Inner projections for two particles in a one-dimensional trap, with Lorentzian repulsion

Two particles in ℝ have H = ½(p₁² + p₂² + r₁² + r₂²) + V in oscillator units, with V = 3/(4 + r²) at distance r. E is the second level with even relative parity (as for bosons) and an unexcited centre of mass.

Bounds are rounded outwards (lower ones down, upper ones up). Gaps come from the printed numbers.

Write the state as f(r) times the free exp(−r²/4). On f, H = 1 + K + V, and means ⟨…⟩ have the weight exp(−r²/2). Here Krᵏ = k rᵏ − k(k − 1) rᵏ⁻², so Kr² = −2 + 2r² and Kr³ = −6r + 3r³. Its levels are 0, 2, 4, 6, … ⟨Krᵏ⟩ = 0 and ⟨r⟩ = μ = √(2/π) ≈ 0.7978846 give ⟨r²⟩ = 1, ⟨r³⟩ = 2μ, ⟨r⁴⟩ = 3, ⟨r⁵⟩ = 8μ, ⟨r⁶⟩ = 15, ⟨r⁷⟩ = 48μ and ⟨r⁸⟩ = 105.

Schwarz's inequality gives V ≥ |g⟩⟨g|/⟨g²/V⟩ for any g. Choosing g = (K − ε)f makes this weaker repulsion solvable: it lifts as many of K's levels above ε as the quadratic form G = ⟨fg⟩ + ⟨g²/V⟩ has negative directions. Try f = 1 − r², with Kf = 2 − 2r² and 1/V = (4 + r²)/3:
⟨f²⟩ = ⟨1 − 2r² + r⁴⟩ = 1 − 2 + 3 = 2
⟨(4 + r²)f²⟩ = ⟨4 − 7r² + 2r⁴ + r⁶⟩ = 4 − 7 + 6 + 15 = 18.
So G = 6(ε − 2)² − 2(ε − 2), negative from 2.000 to 2.333. Hence E − 1 ≥ 2.333.

At ε = 2.397, one of two levels must be lifted:
f = 1 − 0.764r² − 0.0929r³
g = −0.869 + 0.5574r + 0.303308r² − 0.0560187r³
⟨fg⟩ ≈ ⟨−0.869 + 0.5574r + 0.967224r² − 0.4011422r³ − 0.28350977r⁴ + 0.014620974r⁵ + 0.0052041372r⁶⟩ ≈ −0.7763059
⟨g²/V⟩ ≈ ⟨1.0068813 − 1.2916816r − 0.036885725r² + 0.25773061r³ − 0.03275672r⁴ + 0.099853633r⁵ + 0.014032825r⁶ − 0.01132728r⁷ + 0.0010460316r⁸⟩ ≈ 0.7762729.
G ≈ −0.0000330 < 0, so E − 1 ≥ 2.397. Bazley's projection on 2, 3, 4, 8 and 16 of K's eigenfunctions gives 2.354, 2.3917, 2.3970, 2.398418 and 2.398431498.

Building f from the first n of 1, r², r³, …, with Rayleigh–Ritz in the same, encloses E − 1. Gaps are relative to V's shift of this level, about 0.398.
n | lower | upper | gap | time
3 | 2.3970 | 2.3986 | 0.40% | 9 ms
4 | 2.3974 | 2.3985 | 0.28% | 10 ms
6 | 2.398420 | 2.398432 | 0.0030% | 20 ms
8 | 2.39843074 | 2.39843153 | 0.00020% | 30 ms
12 | 2.39843151469 | 2.39843151568 | 2.5×10⁻⁷% | 80 ms
So 3.39843151469 ≤ E ≤ 3.39843151568.